Jaynes–Cummings–Hubbard model on the plaquette square lattice at filling 1

Each site of the infinite plaquette square lattice (disjoint 2×2 plaquettes, joined by link bonds) holds any number of photons a, and one two-level atom with lowering operator σ, so that n = a†a + σ†σ counts excitations. A site has 2 plaquette bonds and 2 link bonds.
H = −Σ_plaquette K_ij − ¼ Σ_link K_ij + Σ u_i, with K_ij = a_i†a_j + h.c. and u = −15σ†σ − 30(a†σ + σ†a).
Bound e, the lowest energy per site at mean density ⟨n⟩ = 1.

Bounds and percentage ranges are rounded outwards (lower ends down, upper ends up), and the tail's coefficients down. Gaps and other percentages come from the printed numbers.

Anderson's bound writes H as a sum of overlapping cluster Hamiltonians h, each at least its lowest level. A chemical potential handles the density: replacing u by v = u + 15.5n shifts e by 15.5. Each h conserves N = Σ n, so small N can be diagonalized (levels at or near the minimum are rounded down, to certified floors). For the tail of large N, h is bounded by a sum of one-site floors, since ±K_ij ≤ n_i + n_j, and a tangent to the lower polariton, −15/2 − √(225/4 + 900n), gives u ≥ −2809/91 − (900/91)n.
A plaquette bond has h = −K₁₂ + 0.4(v₁ + v₂). On |σ, σ⟩, |a, σ⟩, |a, a⟩, |aσ, 0⟩, |a², 0⟩ (symmetrized) it is [0.4, −12√2, 0, 0, 0; −12√2, 6.4, −12√2, −1, 0; 0, −12√2, 12.4, 0, −2; 0, −1, 0, 6.4, −12√2; 0, 0, −2, −12√2, 12.4]. For N = 0…5 the lowest levels are 0, −9.5577, −18.4362, −18.4325, −17.7686, −16.5829. For whole n the floor is (566/455)n − 12.348 ≥ 1.2n − 12.348 on each end, so h ≥ 1.2N − 24.696, which is at least −17.496 from N = 6 on.
A link bond has 1/4 times the h of a plaquette bond.
So e ≥ −15.5 − 18.4362 − 4.60905 ≥ −38.5453.

Trial states bound e from above. The best Gutzwiller product of one-site states that was found has n = 1. On-site energy −38.42329 and hopping 0 give e ≤ −38.4232. Products of clusters of 2 sites, holding 1/2 of the plaquette bonds, give −38.4428. Those of 4 sites, holding all the plaquette bonds, give −38.4628. A pair gas starts from n = 1 everywhere, each site in its lowest state, with energy −38.4233. Exciting a bond to the normalized first-order correction to its two sites costs Δ = 26.35, with matrix element τ = 1.016 and 0.2541 on plaquette and link bonds. Let ψ be the square root of a distribution that excites disjoint bonds with weight y² each, y = 0.038 and 0.0096. As ψ ≥ 0 and no off-diagonal element of H is positive, other hops can be dropped, and a bond that is excited with probability w adds at most w(Δ − 2τ/y). The monomer–dimer recursion gives w ≥ 0.001437 and 0.00009160. With 1 and 1 bonds per site that adds at most −0.0414, so e ≤ −38.4647.

In the table, a cluster's bonds first have equal weights within a class, each with its share of its ends. Then each u, n and bond gets its own weight. The chemical potential is optimized for every entry. Sectors up to the listed N are certified one by one, on symmetric states, which hold the lowest level by Perron–Frobenius. A star is all the bonds at one site. An asterisk means that the tail's floor is reached, so a higher N could do better. Gaps from the reweighted bounds to −38.4647 are relative to T = 0.0817, the size of the retained hopping energy in the pair gas.
clusters | sites | N ≤ | states in the largest sector | e ≥ (equal) | e ≥ (reweighted) | gap | seconds
bonds | 2, 2 | 18 | 37 | −38.5453 | −38.5453 | 99% | 0.1
pairs of adjacent bonds of one class | 3, 3 | 12 | 301 | −38.5056 | −38.4916* | 33% | 1
4-rings | 4, 4, 4 | 12 | 1186 | −38.4925 | −38.4854 | 25% | 2
stars | 5 | 23 | 102460 | −38.4961* | −38.4724* | 9.4% | 120

For the stars, leaving the weights of n or of u unoptimized gives −38.4809 or −38.4844. With all weights free, also making equivalent sites agree on every P(n) up to n = 4 gives −38.4691. Thus −38.4691 ≤ e ≤ −38.4647, and the Gutzwiller bound is too high by 50% to 57% of T.

With the hopping scaled by s, using reweighted 4-rings (the Gutzwiller bound stays at −38.4232):
s | e ≥
1/4 | −38.4272
1/2 | −38.4387
3/4 | −38.4580
5/4 | −38.5209
3/2 | −38.5651
2 | −38.6807
As e is concave in s, the true hopping energy at s = 1 is at least (−38.5651 + 38.4647)/0.5 = −0.2008 and at most (−38.4647 + 38.4387)/0.5 = −0.052.